The anatomy of a DQG certificate for HCSe, (9e, 8o)

The model geometry is Cs, with these bond lengths in Å: C–Se 1.70; C–H 1.10. Angle: H–C–Se 132°. H is the Coulomb Hamiltonian of 9 electrons in the 8 natural orbitals of a ²A′ CASSCF/def2-SVP solution, with 16 inner orbitals (12 a′, 4 a″) kept full. This finite model is defined by its integrals in double precision, and its lower bounds say nothing about the continuum.

Orbitals (Cs labels; main atomic weights):
1 (a′): σ(C–H); C 2s 38%, H 1s 35%
2 (a′): σ(C–Se); Se 4p 47%, C 2p 40%
3 (a′): in-plane π(C–Se); Se 4p 69%, C 2p 20%
4 (a″): π(C–Se); Se 4p 62%, C 2p 37%
5 (a′): in-plane π*(C–Se); C 2p 58%, Se 4p 27%
6 (a″): π*(C–Se); C 2p 63%, Se 4p 37%
7 (a′): σ*(C–Se); Se 4p 42%, C 2p 22%, C 2s 21%
8 (a′): σ*(C–H); H 1s 53%, C 2p 32%

The determinant Φ with occupations |22221000⟩ and unpaired spins up lies at −2437.8624 hartree. E is H's lowest doublet eigenvalue, in millihartree (mEh) from there, and −E will be called the correlation energy. Which spin and symmetry blocks of the D, Q and G conditions carry the lower bound, and which squares hold its slack?

Energy bounds are rounded outwards (lower ones down, upper ones up). The gaps and percentages that follow come from the printed numbers, except the channels' shares in Φ and Ψ, which are rounded to add up to 100%.

⟨H⟩ is linear in the one- and two-electron density matrices (the moments), so its minimum under conditions that every state obeys is a lower bound, here certified in interval arithmetic. The minimizing moments are called the optimum. With annihilators a, occupations n = a†a and their total N, ⟨B†B⟩ ≥ 0 for any linear combination B of monomials aa (D), a†a† (Q) or a†a (G). For aaa (T1) or a†aa (T2), the three-electron terms cancel in ⟨B†B + BB†⟩ ≥ 0. T2′ is ⟨B†B + CC†⟩ ≥ 0, where C is of type a†aa and B adds single annihilators to it. The moments are averaged over the doublet (Φ's and Ψ's below, too), and obey the sum rules ⟨S²⟩ = 3/4 and ⟨X(N − 9)⟩ = 0 for X = 1 or a†a. So the 9 electrons form 12 singlet and 24 triplet pairs, and the 7 holes 15/2 and 27/2. The singlet operators are P(p,q) = (a_p↑a_q↓ + a_q↑a_p↓)/√2, P(p,p) = a_p↑a_p↓ and C(p,q) = (a†_p↑a_q↑ + a†_p↓a_q↓)/√2, and the triplets are represented by R(p,q) = a_p↑a_q↑ and M(p,q) = a†_p↑a_q↓. Each condition thus splits into a singlet and a triplet channel, which are matrices with a row for each operator.

Full CI (1,204 ²A′ functions) gives a state Ψ with the leading weights |22221000⟩ 0.907, |22201200⟩ 0.025, |22112100⟩ 0.019, |21211110⟩ 0.0090, |22211100⟩ 0.0070, |21122010⟩ 0.0037 and occupations 1.979, 1.970, 1.968, 1.902, 1.025, 0.104, 0.031, 0.021. Ψ proves E ≤ −100.282 and is numerically exact, so a lower bound's gap to that is its own slack. DQG gives E ≥ −123.2 in 0.3 s, a gap of 22.918 mEh, or 23% of the correlation energy.

The multipliers found write H − L = Σ w B†B, with L the bound and w ≥ 0 in mEh, up to the sum rules and the spin average. So in Φ the squares add up to −L = 123.2 mEh. These are the largest, with the leading terms of each normalized B (all such details are uncertified).
block | terms of B that annihilate Φ | its other terms | w | ⟨B†B⟩ in Φ | product
G singlet A′ | 0.57 C(2,7) − 0.37 C(4,6) − 0.34 C(8,8) + … | −0.29 C(1,1) − 0.17 C(6,4) + 0.14 C(5,3) + 0.14 C(3,3) + 0.10 C(4,4) + … | 1107 | 0.051 | 56.5
G singlet A′ | 0.62 C(1,8) + 0.39 C(2,8) − 0.28 C(8,8) + … | −0.22 C(1,1) + 0.08 C(5,5) + 0.08 C(8,1) + 0.07 C(2,2) + 0.07 C(6,4) + … | 899 | 0.021 | 18.9
G triplet A′ | 0.61 M(1,8) − 0.36 M(7,7) − 0.32 M(8,8) + … | −0.06 M(8,1) − 0.05 M(6,4) + 0.04 M(8,5) + 0.04 M(7,5) − 0.04 M(8,2) + … | 691 | 0.011 | 7.60
Q singlet A′ | 0.69 P†(1,1) + 0.35 P†(2,2) + 0.29 P†(3,3) + … | 0.13 P†(6,6) + 0.07 P†(8,8) + 0.06 P†(7,7) − 0.04 P†(5,7) + … | 278 | 0.026 | 7.23
That is 73% of the sum.

In Ψ they add up to the gap, and the bound would be exact if every B annihilated Ψ. These are the largest there.
block | terms of B that annihilate Φ | its other terms | w | ⟨B†B⟩ in Ψ | product
G singlet A′ | 0.57 C(2,7) − 0.37 C(4,6) − 0.34 C(8,8) + … | −0.29 C(1,1) − 0.17 C(6,4) + 0.14 C(5,3) + 0.14 C(3,3) + 0.10 C(4,4) + … | 1107 | 0.0017 | 1.88
G singlet A″ | 0.58 C(1,6) − 0.37 C(2,6) + 0.35 C(4,7) + … | 0.07 C(6,5) + 0.07 C(6,1) + 0.05 C(5,4) − 0.04 C(6,3) + 0.02 C(8,4) + … | 293 | 0.0050 | 1.47
G singlet A′ | 0.41 C(1,7) − 0.37 C(2,7) − 0.32 C(2,8) + … | −0.27 C(5,5) + 0.21 C(2,2) − 0.09 C(3,3) − 0.06 C(5,1) + … | 287 | 0.0046 | 1.32
G triplet A′ | 0.61 M(1,8) − 0.36 M(7,7) − 0.32 M(8,8) + … | −0.06 M(8,1) − 0.05 M(6,4) + 0.04 M(8,5) + 0.04 M(7,5) − 0.04 M(8,2) + … | 691 | 0.0016 | 1.11
That is 25% of the sum.

Each channel's share of those two sums, over all its squares before rounding, and the bound without it:
channel | rows | in Φ | in Ψ | E ≥ without it | factor on the gap
D singlet | 36 | 5% | 7% | −127.1 | ×1.17
D triplet | 28 | < 1% | 2% | −123.4 | ×1.01
Q singlet | 36 | 12% | 14% | −140.6 | ×1.76
Q triplet | 28 | 1% | 8% | −127.1 | ×1.17
G singlet | 64 | 70% | 47% | −589 | ×21.3
G triplet | 64 | 12% | 22% | −134.5 | ×1.49

Without the G singlet, the optimum violates G, for example on orbitals 7 [σ*(C–Se)] and 8 [σ*(C–H)]. Take B₁ = a†₈↑a₇↑ and B₂ = a†₈↓a₇↓.
rounded mean of | Ψ | optimum
B₁†B₁ = n₇↑(1−n₈↑) = n₇↑ − n₇↑n₈↑ | 0.015 | −0.010
B₂†B₂ = n₇↓(1−n₈↓) = n₇↓ − n₇↓n₈↓ | 0.015 | −0.010
B₁†B₂ = a†₇↑a₈↑a†₈↓a₇↓ = −a†₇↑a†₈↓a₈↑a₇↓ | 0.001 | −0.035
The last column's −0.010 for B₁ is already impossible, and the cross term makes it worse. For B = B₁ + B₂, ⟨B†B⟩ = −0.010 − 0.010 − 2×0.035 = −0.090, against 0.032 in Ψ.

Without the Q singlet, the optimum violates Q, for example on orbitals 3 [in-plane π(C–Se)] and 5 [in-plane π*(C–Se)]. Take B₁ = a†₅↑a†₅↓ and B₂ = a†₃↑a†₃↓.
rounded mean of | Ψ | optimum
B₁†B₁ = (1−n₅↑)(1−n₅↓) = 1 − n₅↑ − n₅↓ + n₅↑n₅↓ | 0.003 | 0.024
B₂†B₂ = (1−n₃↑)(1−n₃↓) = 1 − n₃↑ − n₃↓ + n₃↑n₃↓ | 0.001 | −0.003
B₁†B₂ = a₅↓a₅↑a†₃↑a†₃↓ = a†₃↑a†₃↓a₅↓a₅↑ | 0.000 | −0.123
The last column's −0.003 for B₂ is already impossible, and the cross term makes it worse. For B = B₁ + B₂, ⟨B†B⟩ = 0.024 − 0.003 − 2×0.123 = −0.225, against 0.004 in Ψ.

Without the G triplet, the optimum violates G, for example on orbital 7 [σ*(C–Se)]. For B = a†₇↑a₇↓, B†B = (1−n₇↑)n₇↓ = n₇↓ − n₇↑n₇↓ has the mean 0.010 in Ψ, but −0.005 in that optimum.

Without the D singlet, the optimum violates D, for example on orbitals 5 [in-plane π*(C–Se)] and 6 [π*(C–Se)]. Take B₁ = a₆↓a₆↑ and B₂ = a₅↓a₅↑.
rounded mean of | Ψ | optimum
B₁†B₁ = n₆↑n₆↓ | 0.032 | 0.023
B₂†B₂ = n₅↑n₅↓ | 0.028 | 0.008
B₁†B₂ = a†₆↑a†₆↓a₅↓a₅↑ | 0.000 | −0.067
In the last column the cross term's size exceeds the Cauchy–Schwarz limit √(0.023×0.008) = 0.014. For B = B₁ + B₂, ⟨B†B⟩ = 0.023 + 0.008 − 2×0.067 = −0.103, against 0.060 in Ψ.

Without the Q triplet, the optimum violates Q, for example on orbitals 4 [π(C–Se)] and 6 [π*(C–Se)]. For B = a†₄↑a†₆↑, B†B = (1−n₄↑)(1−n₆↑) = 1 − n₄↑ − n₆↑ + n₄↑n₆↑ has the mean 0.004 in Ψ, but −0.012 in that optimum.

Dropping a single symmetry block of G gives these lower bounds, and factors on the gap.
symmetry | rows | singlet | triplet
A′ | 40 | −585 (×21.2) | −134.2 (×1.48)
A″ | 24 | −129.5 (×1.27) | −123.8 (×1.03)

Adding three-index channels to DQG, one at a time:
added | rows | E ≥ | gap closed | seconds
T1 doublet | 168 | −110.89 | 54% | 0.5
T1 quartet | 56 | −120.6 | 11% | 0.3
T2′ doublet | 520 | −101.575 | 94% | 3.1
T2′ quartet | 224 | −111.39 | 52% | 0.6
all four | 968 | −101.570 | 94% | 4.0